Weighted clusters for the spin-1/2 XXZ model on the bond-decorated dice lattice, J = (1, 1), Δ = −0.5

Spins 1/2 sit on the infinite dice lattice with an extra site on every bond. Its 2D cell has nine sites (A, B1, B2, C1 to C6), and C1(1,0) is C1 shifted by (1,0) cells. Each cell's twelve bonds form two symmetry classes:
class 1, J₁ = 1: B1–C1, B1–C2, B1–C3, B2–C4, B2–C5, B2–C6 (making three-arm stars)
class 2, J₂ = 1: A–C1(1,0), A–C2, A–C3(0,1), A–C4, A–C5(1,−1), A–C6(1,0) (making six-arm stars)
H = Σ J (SˣᵢSˣⱼ + SʸᵢSʸⱼ + Δ SᶻᵢSᶻⱼ) counts each bond once, with Δ = −0.5 and ħ = 1. Bound the ground-state energy per site, e.

Bounds are rounded outwards (lower ones down, upper ones up). Unless stated otherwise, gaps and percentages come from the printed numbers.

Let t₁, t₂ be the means of ⟨SˣSˣ + SʸSʸ⟩ over each class and z₁, z₂ those of ⟨SᶻSᶻ⟩ over each class. Then e = (2/3)t₁ + (2/3)t₂ − (1/3)z₁ − (1/3)z₂. One bond splits by its total Sᶻ, with levels −0.375, 0.625, −0.125. Term by term, e ≥ −(4/3) × 0.375 = −0.5000.

Any state bounds e from above. These repeat a unit along the given cell vectors, perhaps with commuting or disjoint gates on top, so that interval arithmetic can evaluate them on the infinite lattice.
optimized unit | repeated by | e ≤
nine unentangled spins | (1,0) (0,1) | −0.3333
nine spins with 12 commuting gates exp(−iθSᶻSᶻ), one a bond, in local axes | (1,0) (0,1) | −0.3440
one 15-site and one 12-site cluster | (1,0) (1,−3) | −0.3427
one 16-site and one 11-site cluster joined by four 4-site and two 3-site gates | (1,1) (1,−2) | −0.3460

For Anderson's cluster bound, spread one cell's total couplings, 6 for t₁, 6 for t₂, −3 for z₁ and −3 for z₂, over the matching terms in a cluster, to make an operator W. Averaged over its symmetry copies, ⟨W⟩ = 9e in the ground state, so e ≥ λ/9 for its lowest eigenvalue λ. The weights can be tuned, and other terms added with weights that cancel over equivalent places, since neither changes that average. These are six of 45 clusters tried with tuned weights, each the best trade-off of bound and simplicity in its size range, except V, picked as a weaker contrast:
I, B1 with two of its three neighbours and two further sites: B1, C2, C3, A, A(0,−1)
II, B1 with its three neighbours and three further sites: B1, C1, A(−1,0), C2, C3, C6, C5(0,−1)
III, C1 with its two neighbours and six further sites: C1, A(−1,0), B1, C6, C5(0,−1), C2(−1,0), C3(−1,1), C2, C3
IV, C1 with its two neighbours and nine further sites: C1, A(−1,0), B1, C4(−1,0), C6, C5(0,−1), C2(−1,0), C3(−1,1), C2, C3, A, A(0,−1)
V, a dodecagon: A, C4, B2, C5, A(−1,1), C6(0,1), B2(0,1), C4(0,1), A(0,1), C5(1,0), B2(1,0), C6(1,0)
VI, C1 with its two neighbours and eleven further sites: C1, A(−1,0), B1, C4(−1,0), C6, C5(0,−1), C2(−1,0), C3(−1,1), C2, C3, B2, B2(0,−1), A, A(0,−1)

The table has certified lower bounds on e, with the number of free weights in brackets. The gap is from a row's best bound to the best trial state's energy, relative to that energy's magnitude, 0.3460.
cluster | sites | bonds by class | equal weights | tuned weights | added pair terms | added four-site terms | gap | seconds
I | 5 | 2+2 | −0.3837 | none free | none free | none free | 11% | <0.1
II | 7 | 3+3 | −0.3697 | −0.3661 (4) | −0.3654 (6) | −0.3654 (9) | 5.6% | 0.2
III | 9 | 3+5 | −0.3641 | −0.3598 (6) | −0.3589 (14) | not run | 3.7% | 0.5
IV | 12 | 3+8 | −0.3613 | −0.3563 (10) | −0.3547 (38) | not run | 2.5% | 5
V | 12 | 6+6 | −0.3692 | none free | none free | not run | 6.7% | 0.4
VI | 14 | 5+8 | −0.3687 | −0.3554 (12) | −0.3535 (56) | not run | 2.2% | 34
On VI, tuned weights close 59% of the gap from −0.3687 and added pair terms 8.4%. The 9 sites of III beat the 12 of V by 0.0103.

Number the sites of IV from 1 to 12. Each row's terms share its weight evenly.
for | terms | equal weight | mean in a ground state of that W | tuned weight
t₁ | 1–3 | 2 | −0.308 | 3.38
t₁ | 3–9, 3–10 | 4 | −0.302 | 2.62
t₂ | 1–2 | 0.75 | −0.234 | 3.45
t₂ | 2–4 | 0.75 | −0.290 | 0.16
t₂ | 2–5, 2–6 | 1.5 | −0.290 | 0.32
t₂ | 2–7, 2–8 | 1.5 | −0.290 | 0.33
t₂ | 9–11, 10–12 | 1.5 | −0.322 | 1.74
z₁ | 1–3 | −1 | −0.064 | −2.3
z₁ | 3–9, 3–10 | −2 | −0.059 | −0.7
z₂ | 1–2 | −0.375 | −0.017 | −2.9
z₂ | 2–4 | −0.375 | −0.041 | 0.28
z₂ | 2–5, 2–6 | −0.75 | −0.041 | 0.58
z₂ | 2–7, 2–8 | −0.75 | −0.041 | 0.58
z₂ | 9–11, 10–12 | −0.75 | −0.076 | −1.54
Equal weights let t₂ be −0.322 on 9–11 but −0.234 on the equivalent 1–2. Tuning gives these two terms the weights 0.87 and 3.5, and both means become −0.280 in a mixture of the tuned W's lowest states. For total Sᶻ = 0, 1, 2, 3, 4, W's lowest levels are −3.2061, −3.2059, −3.1923, −3.1211, −2.9258, and no other sector goes below the least of them. With these rounded weights, interval Cholesky factorization proves W ≥ −3.2062, so e ≥ −0.3563.

That optimum still tells apart operators that the lattice makes equivalent. Added terms equalize the sets (a), (b) and (c) in turn, each the best of up to four tried, using seven of the 28 further free weights.
set | added terms | mean just before its turn | weight
(a) | SˣSˣ + SʸSʸ on 1–11, 1–12 | −0.252 | −0.04
(a) | SˣSˣ + SʸSʸ on 2–9, 2–10 | −0.251 | 0.31
(a) | SˣSˣ + SʸSʸ on 5–11, 6–12 | −0.274 | −0.15
(a) | SˣSˣ + SʸSʸ on 9–12, 10–11 | −0.267 | −0.12
(b) | Sᶻ₂Sᶻ₁₁, Sᶻ₂Sᶻ₁₂ | −0.003 | 0.14
(b) | Sᶻ₁₁Sᶻ₁₂ | −0.025 | −0.14
(c) | SˣSˣ + SʸSʸ on 1–7, 1–8 | 0.260 | −0.18
(c) | SˣSˣ + SʸSʸ on 4–5, 4–6 | 0.271 | 0.15
(c) | SˣSˣ + SʸSʸ on 5–6 | 0.279 | 0.07
(c) | SˣSˣ + SʸSʸ on 7–8 | 0.267 | −0.04
The 14 earlier weights are now 2.79, 3.21, 2.51, 0.45, 0.74, −0.04, 2.34, −1.7, −1.3, −1.9, −0.02, 0.14, 0.97, −2.19. With this rounding, W ≥ −3.2003, so e ≥ −0.3556, a gain of 0.0007. With unrounded weights, the three steps bring 54%, 27% and 19% of the gain. The table's −0.3547 comes from a separate certificate, with all 38 free weights tuned to seven decimals.

The best lower bound is the table's entry for VI with added pair terms, whose certificate isn't printed. So −0.3535 ≤ e ≤ −0.3460, which is 0.0127 to 0.0202 below the unentangled state's −0.3333. Quantum Monte Carlo on 900 sites at temperature 1/40 gives an uncertified −0.3477 ± 0.0001, 77% of the way from the lower bound to the upper.
uncertified mean | optimum of cluster VI | best trial state | difference × coefficient in e
t₁ | −0.2956 | −0.2897 | 0.0039
t₂ | −0.2747 | −0.2634 | 0.0075
z₁ | −0.0500 | −0.0454 | −0.0015
z₂ | −0.0302 | −0.0227 | −0.0025
The last column adds up to 0.0074, which differs from cluster VI's gap of 0.0075 owing to rounding.

Retuning cluster IV, without added terms, at other values of Δ gives these bounds, beside its uncertified means:
Δ | e ≥ | t₁ | t₂ | z₁ | z₂
−1.1 | −0.3667 | 0.00 | 0.00 | 0.25 | 0.25
−0.9 | −0.3368 | −0.28 | −0.27 | −0.03 | −0.02
−0.7 | −0.3454 | −0.29 | −0.28 | −0.04 | −0.03
−0.3 | −0.3691 | −0.30 | −0.28 | −0.06 | −0.04
−0.1 | −0.3836 | −0.31 | −0.28 | −0.07 | −0.04
0.3 | −0.4173 | −0.31 | −0.28 | −0.09 | −0.05
Used as a trial state at another Δ, the original ground state has energy e + ((2/3)z₁ + (2/3)z₂)(Δ + 0.5), which can't be below that row's bound. Since e ≤ −0.3460, Δ = 0.3 gives (2/3)z₁ + (2/3)z₂ ≥ (−0.4173 + 0.3460)/0.8 ≥ −0.090 and Δ = −0.9 gives (2/3)z₁ + (2/3)z₂ ≤ (−0.3368 + 0.3460)/(−0.4) ≤ −0.023.